A lower bound worked in full for FCC⁻, (4e, 4o)

The model geometry is linear, with these bond lengths in Å: C1–C2 1.25; C2–F 1.33. H is the Coulomb Hamiltonian of 4 electrons in the 4 natural orbitals of a ¹A₁ CASSCF/cc-pVTZ solution, with 9 inner orbitals (7 a₁, 1 b₁, 1 b₂) kept full.

Orbitals (C2v labels; main atomic weights):
1 (b₁), 2 (b₂): π(C1–C2); C2 2p 54%, C1 2p 44%
3 (b₁), 4 (b₂): π*(C1–C2); C1 2p 54%, C2 2p 43%

With E_pq = Σ_σ a†_pσ a_qσ, and leaving out the constant energy of the nuclei and inner orbitals, H = Σ h_pq E_pq + ½ Σ (pq|rs)(E_pq E_rs − δ_qr E_ps). The integrals below, rounded to whole millihartrees (mEh), define this finite model, whose lower bounds say nothing about the continuum. Those not related to them by permutation symmetry are zero.
h₁₁ = −1432, h₂₂ = −1432, h₃₃ = −1097, h₄₄ = −1097, h₁₃ = 60, h₂₄ = 60
(11|11) = 469, (22|22) = 469, (33|33) = 521, (44|44) = 521, (11|22) = 430, (11|33) = 479, (11|44) = 445, (22|33) = 445, (22|44) = 479, (33|44) = 480
(12|12) = 19, (13|13) = 134, (14|14) = 13, (23|23) = 13, (24|24) = 134, (34|34) = 21
(11|13) = −22, (11|24) = −19, (12|14) = −1, (12|23) = −1, (12|34) = 17, (13|22) = −19, (13|24) = 107, (13|33) = −15, (13|44) = −14, (14|23) = 13, (14|34) = −1, (22|24) = −22, (23|34) = −1, (24|33) = −14, (24|44) = −15

Enclose its lowest singlet energy E by a trial state and a certificate short enough to check.

Energy bounds are rounded outwards (lower ones down, upper ones up), and floors on eigenvalues and the certificate's constant are rounded down. Gaps come from the printed energies.

The determinant Φ with occupations |2200⟩ has E₀ = 2h₁₁ + 2h₂₂ + (11|11) + (22|22) + 4(11|22) − 2(12|12) = −3108. These orthogonal functions have its spin:
E₃₁E₄₂Φ, with squared norm 4 and coupling to Φ 4(13|24) − 2(14|23) = 402
E₃₁²Φ/2, with coupling to Φ (13|13) = 134, lies −2h₁₁ + 2h₃₃ − (11|11) + (33|33) − 4(11|22) + 4(22|33) + 2(12|12) − 2(23|23) = 794 above it
E₄₂²Φ/2, with coupling to Φ (24|24) = 134
E₃₁²E₄₂²Φ/4, with coupling to Φ 0
On Φ and these, H − E₀ has the lower triangle [0; 402, 4172; 134, 394, 794; 134, 394, 0, 794; 0, 402, 134, 134, 1640]. The coefficients 1, −0.07, −0.13, −0.13, 0.04 give E ≤ −3108 − 66.7528/1.055 ≤ −3171.27. Full CI, which is numerically exact, gives E ≤ −3173.000, so the correlation energy E₀ − E is 65.000 mEh.

On 4 electrons, H is a sum over pairs of K = (h + h′)/3 + v, where h and h′ act on the pair's two electrons and v is their repulsion. A singlet has on average 3 singlet and 3 triplet pairs. Each costs at least K's lowest eigenvalue for its spin (the D condition). The normalized pair 11 has 2×(−1432)/3 + 469 = −485.7, and 12 has (−1432 − 1432)/3 + 430 ± 19. Here are K's blocks, as rounded lower triangles, each with a floor on its eigenvalues that was proved by exact elimination.
Singlet 11, 13, 22, 24, 33, 44: [−485.7; −2.8, −230.0; 19.0, −1.4, −485.7; −1.4, 30.0, −2.8, −230.0; 134.0, 7.1, 13.0, −1.4, −210.3; 13.0, −1.4, 134.0, 7.1, 21.0, −210.3] ≥ −550.7
Singlet 12, 14, 23, 34: [−505.7; 0, −385.0; 0, 124.0, −385.0; 120.0, 5.0, 5.0, −230.3] ≥ −550.7
Triplet 12, 14, 23, 34: [−543.7; 2.0, −411.0; −2.0, −90.0, −411.0; 94.0, 7.0, −7.0, −272.3] ≥ −573.1
Triplet 13, 24: [−498.0; 4.0, −498.0] ≥ −502.0
So E ≥ −3×550.7 − 3×573.1 = −3371.4, a gap of 305% of the correlation energy.

Holes give the Q condition. The full shell has the Fock elements F₁₁ = −1432 + 469 + 2×430 − 19 + 2×479 − 134 + 2×445 − 13 = 1579, F₂₂ = −1432 + 469 + 2×430 − 19 + 2×445 − 13 + 2×479 − 134 = 1579, F₃₃ = −1097 + 521 + 2×479 − 134 + 2×445 − 13 + 2×480 − 21 = 2064, F₄₄ = −1097 + 521 + 2×445 − 13 + 2×479 − 134 + 2×480 − 21 = 2064, F₁₃ = −41 and F₂₄ = −41, and the energy tr(h + F) = 2228. Its 4 holes have −F for h and the same repulsion, and form 3 singlet and 3 triplet pairs.
Singlet 11, 13, 22, 24, 33, 44: [−583.7; −11.8, −601.3; 19.0, −1.4, −583.7; −1.4, 30.0, −11.8, −601.3; 134.0, −1.9, 13.0, −1.4, −855.0; 13.0, −1.4, 134.0, −1.9, 21.0, −855.0] ≥ −922.0
Singlet 12, 14, 23, 34: [−603.7; −6.3, −756.3; −6.3, 124.0, −756.3; 120.0, −1.3, −1.3, −875.0] ≥ −920.5
Triplet 12, 14, 23, 34: [−641.7; −4.3, −782.3; 4.3, −90.0, −782.3; 94.0, 0.7, −0.7, −917.0] ≥ −946.1
Triplet 13, 24: [−869.3; 4.0, −869.3] ≥ −873.4
So E ≥ 2228 − 3×922.0 − 3×946.1 = −3376.3, a gap of 313%.

Subtracting squares first does better. Let γ_pq = ⟨E_pq⟩ and Γ_pq,rs = Σ_στ ⟨a†_pσ a†_qτ a_sτ a_rσ⟩ = Γ_qp,sr = Γ_rs,pq in a real state, so that ⟨H⟩ = Σ h_pq γ_pq + ½ Σ (pr|qs) Γ_pq,rs. ‖B‖² is ⟨B†B⟩ summed over any spin components, P†_pq = a†_p↑a†_q↓ + a†_q↑a†_p↓ (one term if p = q), and σ_pq = a†_p σ a_q with Pauli's matrices.
s₁ = ‖E₂₄ + 0.98E₁₃ + 0.28E₃₁ + 0.28E₄₂‖² = 0.0784γ₁₁ + 0.0784γ₂₂ + 0.9604γ₃₃ + γ₄₄ + 1.0388Γ₁₃,₃₁ + 1.0784Γ₂₄,₄₂ + 0.5488Γ₁₁,₃₃ + 1.1088Γ₁₂,₃₄ + 2.1168Γ₁₄,₃₂ + 0.56Γ₂₂,₄₄
s₂ = ‖P†₁₁ + 0.63P†₂₂ + 0.15P†₃₃ + 0.09P†₄₄‖² = 1.4275 − γ₁₁ − 0.3969γ₂₂ − 0.0225γ₃₃ − 0.0081γ₄₄ + 0.5Γ₁₁,₁₁ + 0.19845Γ₂₂,₂₂ + 0.01125Γ₃₃,₃₃ + 0.00405Γ₄₄,₄₄ + 0.63Γ₁₁,₂₂ + 0.15Γ₁₁,₃₃ + 0.09Γ₁₁,₄₄ + 0.0945Γ₂₂,₃₃ + 0.0567Γ₂₂,₄₄ + 0.0135Γ₃₃,₄₄
s₃ = ‖P†₁₂ − 0.73P†₁₄ − 0.45P†₂₃‖² = 3.4708 − 1.5329γ₁₁ − 1.2025γ₂₂ − 0.2025γ₃₃ − 0.5329γ₄₄ + 0.9γ₁₃ + 1.46γ₂₄ + Γ₁₂,₁₂ + Γ₁₂,₂₁ + 0.5329Γ₁₄,₁₄ + 0.5329Γ₁₄,₄₁ + 0.2025Γ₂₃,₂₃ + 0.2025Γ₂₃,₃₂ − 1.46Γ₁₂,₁₄ − 0.9Γ₁₂,₂₃ − 0.9Γ₁₂,₃₂ − 1.46Γ₁₂,₄₁ + 0.657Γ₁₄,₂₃ + 0.657Γ₁₄,₃₂
s₄ = ‖P†₂₂ + 0.13P†₄₄ − 0.09P†₂₄‖² = 1.0331 − 1.0081γ₂₂ − 0.025γ₄₄ + 0.2034γ₂₄ + 0.5Γ₂₂,₂₂ + 0.0081Γ₂₄,₂₄ + 0.0081Γ₂₄,₄₂ + 0.00845Γ₄₄,₄₄ − 0.18Γ₂₂,₂₄ + 0.13Γ₂₂,₄₄ − 0.0234Γ₂₄,₄₄
s₅ = ‖P†₁₁ − 0.73P†₁₃ − 0.32P†₂₄‖² = 2.2706 − 1.5329γ₁₁ − 0.1024γ₂₂ − 0.5329γ₃₃ − 0.1024γ₄₄ + 1.46γ₁₃ + 0.5Γ₁₁,₁₁ + 0.5329Γ₁₃,₁₃ + 0.5329Γ₁₃,₃₁ + 0.1024Γ₂₄,₂₄ + 0.1024Γ₂₄,₄₂ − 1.46Γ₁₁,₁₃ − 0.64Γ₁₁,₂₄ + 0.4672Γ₁₃,₂₄ + 0.4672Γ₁₃,₄₂
s₆ = ‖E₁₂ + 0.99E₂₁ + 0.95E₃₄ + 0.93E₄₃‖² = 0.9801γ₁₁ + γ₂₂ + 0.8649γ₃₃ + 0.9025γ₄₄ + 1.9801Γ₁₂,₂₁ + 1.7674Γ₃₄,₄₃ + 1.98Γ₁₁,₂₂ + 3.741Γ₁₃,₂₄ + 3.7414Γ₁₄,₂₃ + 1.767Γ₃₃,₄₄
s₇ = ‖E₂₃ + 0.97E₁₄ − 0.14E₃₄‖² = γ₃₃ + 0.9605γ₄₄ + 0.9409Γ₁₄,₄₁ + Γ₂₃,₃₂ + 0.0196Γ₃₄,₄₃ + 1.94Γ₁₃,₄₂ − 0.2716Γ₁₄,₄₃ − 0.28Γ₂₄,₃₃
s₈ = ‖σ₁₃ + 0.99σ₂₄ − 0.18σ₃₁ − 0.18σ₄₂‖² = 0.0972γ₁₁ + 0.0972γ₂₂ + 3γ₃₃ + 2.9403γ₄₄ − 2.0648Γ₁₃,₁₃ − 1.0324Γ₁₃,₃₁ − 2.025Γ₂₄,₂₄ − 1.0125Γ₂₄,₄₂ + 1.08Γ₁₁,₃₃ + 0.7164Γ₁₂,₃₄ + 1.4328Γ₁₂,₄₃ − 4.0896Γ₁₄,₂₃ − 2.0448Γ₁₄,₃₂ + 1.0692Γ₂₂,₄₄
s₉ = ‖E₁₃ − 0.98E₂₄ + 0.03E₄₂ − 0.02E₃₁‖² = 0.0004γ₁₁ + 0.0009γ₂₂ + γ₃₃ + 0.9604γ₄₄ + 1.0004Γ₁₃,₃₁ + 0.9613Γ₂₄,₄₂ − 0.04Γ₁₁,₃₃ + 0.0992Γ₁₂,₃₄ − 1.9612Γ₁₄,₃₂ − 0.0588Γ₂₂,₄₄
s₁₀ = ‖E₂₁ − 0.98E₁₂ + 0.94E₄₃ − 0.93E₃₄‖² = γ₁₁ + 0.9604γ₂₂ + 0.8836γ₃₃ + 0.8649γ₄₄ + 1.9604Γ₁₂,₂₁ + 1.7485Γ₃₄,₄₃ − 1.96Γ₁₁,₂₂ − 3.7024Γ₁₃,₂₄ + 3.7028Γ₁₄,₂₃ − 1.7484Γ₃₃,₄₄

In ⟨H⟩ − 172s₁ − 71s₂ − 2.4s₃ − 43.5s₄ − 4.8s₅ − 6s₆ − 47s₇ − 16s₈ − 61s₉ − 20s₁₀, these coefficients change:
constant: −1.4275×71 − 3.4708×2.4 − 1.0331×43.5 − 2.2706×4.8 ≥ −165.53
γ₁₁: −1432 − 0.0784×172 + 71 + 1.5329×2.4 + 1.5329×4.8 − 0.9801×6 − 0.0972×16 − 0.0004×61 − 20 ≈ −1390.91
γ₂₂: −1432 − 0.0784×172 + 0.3969×71 + 1.2025×2.4 + 1.0081×43.5 + 0.1024×4.8 − 6 − 0.0972×16 − 0.0009×61 − 0.9604×20 ≈ −1396.89
γ₃₃: −1097 − 0.9604×172 + 0.0225×71 + 0.2025×2.4 + 0.5329×4.8 − 0.8649×6 − 47 − 3×16 − 61 − 0.8836×20 ≈ −1436.41
γ₄₄: −1097 − 172 + 0.0081×71 + 0.5329×2.4 + 0.025×43.5 + 0.1024×4.8 − 0.9025×6 − 0.9605×47 − 2.9403×16 − 0.9604×61 − 0.8649×20 ≈ −1439.05
γ₁₃: 120 − 0.9×2.4 − 1.46×4.8 ≈ 110.83
γ₂₄: 120 − 1.46×2.4 − 0.2034×43.5 ≈ 107.65
Γ₁₁,₁₁: 234.5 − 0.5×71 − 0.5×4.8 = 196.6
Γ₁₂,₁₂: 430 − 2.4 = 427.6
Γ₁₂,₂₁: 19 − 2.4 − 1.9801×6 − 1.9604×20 ≈ −34.49
Γ₁₃,₁₃: 479 − 0.5329×4.8 + 2.0648×16 ≈ 509.48
Γ₁₃,₃₁: 134 − 1.0388×172 − 0.5329×4.8 + 1.0324×16 − 1.0004×61 ≈ −91.74
Γ₁₄,₁₄: 445 − 0.5329×2.4 ≈ 443.72
Γ₁₄,₄₁: 13 − 0.5329×2.4 − 0.9409×47 ≈ −32.5
Γ₂₂,₂₂: 234.5 − 0.19845×71 − 0.5×43.5 ≈ 198.66
Γ₂₃,₂₃: 445 − 0.2025×2.4 ≈ 444.51
Γ₂₃,₃₂: 13 − 0.2025×2.4 − 47 ≈ −34.49
Γ₂₄,₂₄: 479 − 0.0081×43.5 − 0.1024×4.8 + 2.025×16 ≈ 510.56
Γ₂₄,₄₂: 134 − 1.0784×172 − 0.0081×43.5 − 0.1024×4.8 + 1.0125×16 − 0.9613×61 ≈ −94.77
Γ₃₃,₃₃: 260.5 − 0.01125×71 ≈ 259.7
Γ₃₄,₄₃: 21 − 1.7674×6 − 0.0196×47 − 1.7485×20 ≈ −25.5
Γ₄₄,₄₄: 260.5 − 0.00405×71 − 0.00845×43.5 ≈ 259.84
Γ₁₁,₁₃: −44 + 1.46×4.8 ≈ −36.99
Γ₁₁,₂₂: 19 − 0.63×71 − 1.98×6 + 1.96×20 = 1.59
Γ₁₁,₂₄: −2 + 0.64×4.8 ≈ 1.07
Γ₁₁,₃₃: 134 − 0.5488×172 − 0.15×71 − 1.08×16 + 0.04×61 ≈ 14.12
Γ₁₁,₄₄: 13 − 0.09×71 = 6.61
Γ₁₂,₁₄: −38 + 1.46×2.4 ≈ −34.5
Γ₁₂,₂₃: −2 + 0.9×2.4 = 0.16
Γ₁₂,₃₂: −38 + 0.9×2.4 = −35.84
Γ₁₂,₃₄: 214 − 1.1088×172 − 0.7164×16 − 0.0992×61 ≈ 5.77
Γ₁₂,₄₁: −2 + 1.46×2.4 ≈ 1.5
Γ₁₂,₄₃: 26 − 1.4328×16 ≈ 3.08
Γ₁₃,₂₄: 34 − 0.4672×4.8 − 3.741×6 + 3.7024×20 ≈ 83.36
Γ₁₃,₄₂: 26 − 0.4672×4.8 − 1.94×47 ≈ −67.42
Γ₁₄,₂₃: 34 − 0.657×2.4 − 3.7414×6 + 4.0896×16 − 3.7028×20 ≈ 1.35
Γ₁₄,₃₂: 214 − 2.1168×172 − 0.657×2.4 + 2.0448×16 + 1.9612×61 ≈ 0.68
Γ₁₄,₄₃: −2 + 0.2716×47 ≈ 10.77
Γ₂₂,₂₄: −44 + 0.18×43.5 = −36.17
Γ₂₂,₃₃: 13 − 0.0945×71 ≈ 6.29
Γ₂₂,₄₄: 134 − 0.56×172 − 0.0567×71 − 0.13×43.5 − 1.0692×16 + 0.0588×61 ≈ 14.48
Γ₂₄,₃₃: −2 + 0.28×47 = 11.16
Γ₂₄,₄₄: −30 + 0.0234×43.5 ≈ −28.98
Γ₃₃,₄₄: 21 − 0.0135×71 − 1.767×6 + 1.7484×20 ≈ 44.41
Sharing each, unrounded, among its equal moments gives new integrals, and a new K.
Singlet 11, 13, 22, 24, 33, 44: [−534.07; −0.03, −524.70; 1.59, −1.41, −533.94; 0.76, 7.97, −0.20, −529.53; 14.12, 4.91, 6.29, 7.89, −438.20; 6.61, −1.41, 14.48, 4.88, 44.41, −439.68] ≥ −536.78
Singlet 12, 14, 23, 34: [−536.16; 1.45, −532.10; 0.63, 1.02, −534.41; 4.42, 9.85, 2.94, −503.98] ≥ −536.79
Triplet 12, 14, 23, 34: [−467.18; −0.06, −467.10; −0.47, 0.33, −465.43; 1.35, −0.91, −4.94, −452.99] ≥ −467.32
Triplet 13, 24: [−341.22; 75.39, −339.99] ≥ −416.01
So E ≥ −165.53 − 3×536.79 − 3×467.32 = −3177.86, a gap of 7.5%, and with the short trial state −3177.86 ≤ E ≤ −3171.27.

What each square buys, with the weights optimized afresh each time:
square | E ≥ with those up to it | E ≥ with all but it
s₁ | −3217.5 | −3350.6
s₂ | −3195.9 | −3191.9
s₃ | −3192.6 | −3178.4
s₄ | −3187.9 | −3185.7
s₅ | −3186.4 | −3179.1
s₆ | −3185.8 | −3182.6
s₇ | −3184.9 | −3182.2
s₈ | −3183.1 | −3182.1
s₉ | −3182.3 | −3182.9
s₁₀ | −3176.5 | −3182.3

A semidefinite program over all squares of aa, a†a† and a†a (DQG) certifies −3174.957 (a gap of 3.0%, in 0.02 s). Adding T1 and T2′, the sums of two squares of cubic operators whose three-electron terms cancel, gives −3173.565 (a gap of 0.87%, in 0.04 s).